Valence bonds for a Heisenberg magnet on a graph of six sites and eight bonds

Site i has spin sᵢ and spin vector Sᵢ (ħ = 1). Enclose the lowest level E₀ of total spin 0, for
  (a) H = 2S₁·S₂ + 3S₂·S₃ + 3S₂·S₄ + 2S₂·S₅ + 2S₂·S₆ + 3S₃·S₆ + 3S₄·S₅ + 3S₅·S₆, with all spins 1/2
  (b) H = S₁·S₂ + S₂·S₃ + S₂·S₄ + S₂·S₅ + S₂·S₆ + S₃·S₆ + S₄·S₅ + S₅·S₆, with all spins 1/2
  (c) H = 5S₁·S₂ + 2S₂·S₃ + 2S₂·S₄ + 2S₂·S₅ + 2S₂·S₆ + 2S₃·S₆ + 2S₄·S₅ + 3S₅·S₆, with all spins 1/2
  (d) H = S₁·S₂ + S₂·S₃ + S₂·S₄ + 3S₂·S₅ + 3S₂·S₆ + 3S₃·S₆ + 3S₄·S₅ + 3S₅·S₆, with all spins 1/2

Bounds, including those on percentages, are rounded outwards (lower ones down, upper ones up). Percentages come from the rounded numbers as printed.

(a) Let (i j) be the singlet ↑ᵢ↓ⱼ − ↓ᵢ↑ⱼ. A basis is a = (1 2)(3 4)(5 6), b = (1 6)(2 3)(4 5), c = (1 2)(3 6)(4 5), d = (1 4)(2 3)(5 6), e = (1 6)(2 5)(3 4). The operator Tᵢⱼ = ½ − 2Sᵢ·Sⱼ is 1 minus the swap, and crossed bonds reduce by (1 3)(2 4) = (1 2)(3 4) + (1 4)(2 3). It turns a, b, c, d, e into
  T₁₂: 2a, −c, 2c, −a, −a
  T₂₃: −d, 2b, −b, 2d, −b
  T₂₄: a + d, b + e, −a − b − d − e, a + d, b + e
  T₂₅: −e, −e, a + b + c + d + e, a + b + c + d + e, 2e
  T₂₆: a + e, b + c, b + c, −a − b − c − e, a + e
  T₃₆: −c, −c, 2c, a + b + c + d + e, a + b + c + d + e
  T₄₅: −c, 2b, 2c, −b, −b
  T₅₆: 2a, −d, −a, 2d, −a
Here H = 21/4 + K/2 with K = −2T₁₂ − 3T₂₃ − 3T₂₄ − 2T₂₅ − 2T₂₆ − 3T₃₆ − 3T₄₅ − 3T₅₆, and
  Ka = −15a + 6c
  Kb = −17b + 3c + 3d − e
  Kc = 4a + 2b − 20c + d + e
  Kd = −4a − 3c − 20d − 3e
  Ke = −3c − 3d − 12e

The characteristic polynomial is x⁵ + 84x⁴ + 2766x³ + 44600x² + 352113x + 1089396 = (x + 11)(x + 21)(x³ + 52x² + 871x + 4716). At x = −23.34 − u, x³ + 52x² + 871x + 4716 is −(u³ + 18.02u² + 77.9068u + 0.444…), which has no zero for u ≥ 0, and at x = −23.33 it has the other sign, about 0.33. The factor x + 21 vanishes at −21 and x + 11 vanishes at −11. So the lowest root lies between −23.34 and −23.33. Hence −6.42 ≤ E₀ ≤ −6.415. The best single pairing, (1 2)(3 6)(4 5), has −6, so resonance supplies between 6.4% and 6.6% of E₀.

(b) Here H = 2 + K/2 with K = −T₁₂ − T₂₃ − T₂₄ − T₂₅ − T₂₆ − T₃₆ − T₄₅ − T₅₆, and
  Ka = −6a + 2c
  Kb = −6b + c + d
  Kc = a − 8c
  Kd = −a − c − 7d − e
  Ke = −c − d − 5e

The characteristic polynomial is x⁵ + 32x⁴ + 404x³ + 2516x² + 7732x + 9384 = (x + 6)(x² + 12x + 34)(x² + 14x + 46). The factor x² + 14x + 46 first vanishes at −7 − √3 ≈ −8.73 and x² + 12x + 34 first vanishes at −6 − √2 ≈ −7.41. The lowest root is −7 − √3 ≈ −8.7321. Hence E₀ = −3/2 − √3/2 ≈ −2.3660. The best single pairing, (1 2)(3 6)(4 5), has −9/4, so resonance supplies about 4.9% of E₀.

(c) Here H = 5 + K/2 with K = −5T₁₂ − 2T₂₃ − 2T₂₄ − 2T₂₅ − 2T₂₆ − 2T₃₆ − 2T₄₅ − 3T₅₆, and
  Ka = −20a + 4c
  Kb = −12b + 5c + 3d
  Kc = 3a − 22c
  Kd = a − 2c − 16d − 2e
  Ke = 4a − 2c − 2d − 10e

The characteristic polynomial is x⁵ + 80x⁴ + 2492x³ + 37792x² + 278928x + 801216 = (x + 12)(x² + 26x + 156)(x² + 42x + 428). The factor x² + 42x + 428 first vanishes at −21 − √13 ≈ −24.61 and x² + 26x + 156 first vanishes at −13 − √13 ≈ −16.61. The lowest root is −21 − √13 ≈ −24.6056. Hence E₀ = −11/2 − √13/2 ≈ −7.3028. The best single pairing, (1 2)(3 6)(4 5), has −27/4, so resonance supplies about 7.6% of E₀.

(d) Here H = 9/2 + K/2 with K = −T₁₂ − T₂₃ − T₂₄ − 3T₂₅ − 3T₂₆ − 3T₃₆ − 3T₄₅ − 3T₅₆, and
  Ka = −12a + 6c
  Kb = −12b + c + 3d + 2e
  Kc = a − 4b − 20c − 2d − 2e
  Kd = −3a − 3c − 15d − 3e
  Ke = −2a − 3c − 3d − 13e

The characteristic polynomial is x⁵ + 72x⁴ + 2028x³ + 27916x² + 187716x + 493272 = (x² + 28x + 186)(x³ + 44x² + 610x + 2652). At x = −20.82 − u, x³ + 44x² + 610x + 2652 is −(u³ + 18.46u² + 78.2572u + 0.309…), and at x = −20.81 it is about 0.47. The factor x² + 28x + 186 first vanishes at −14 − √10 ≈ −17.16. So the lowest root lies between −20.82 and −20.81. Hence −5.91 ≤ E₀ ≤ −5.905. The best single pairing, (1 2)(3 6)(4 5), has −21/4, so resonance supplies between 11% and 12% of E₀.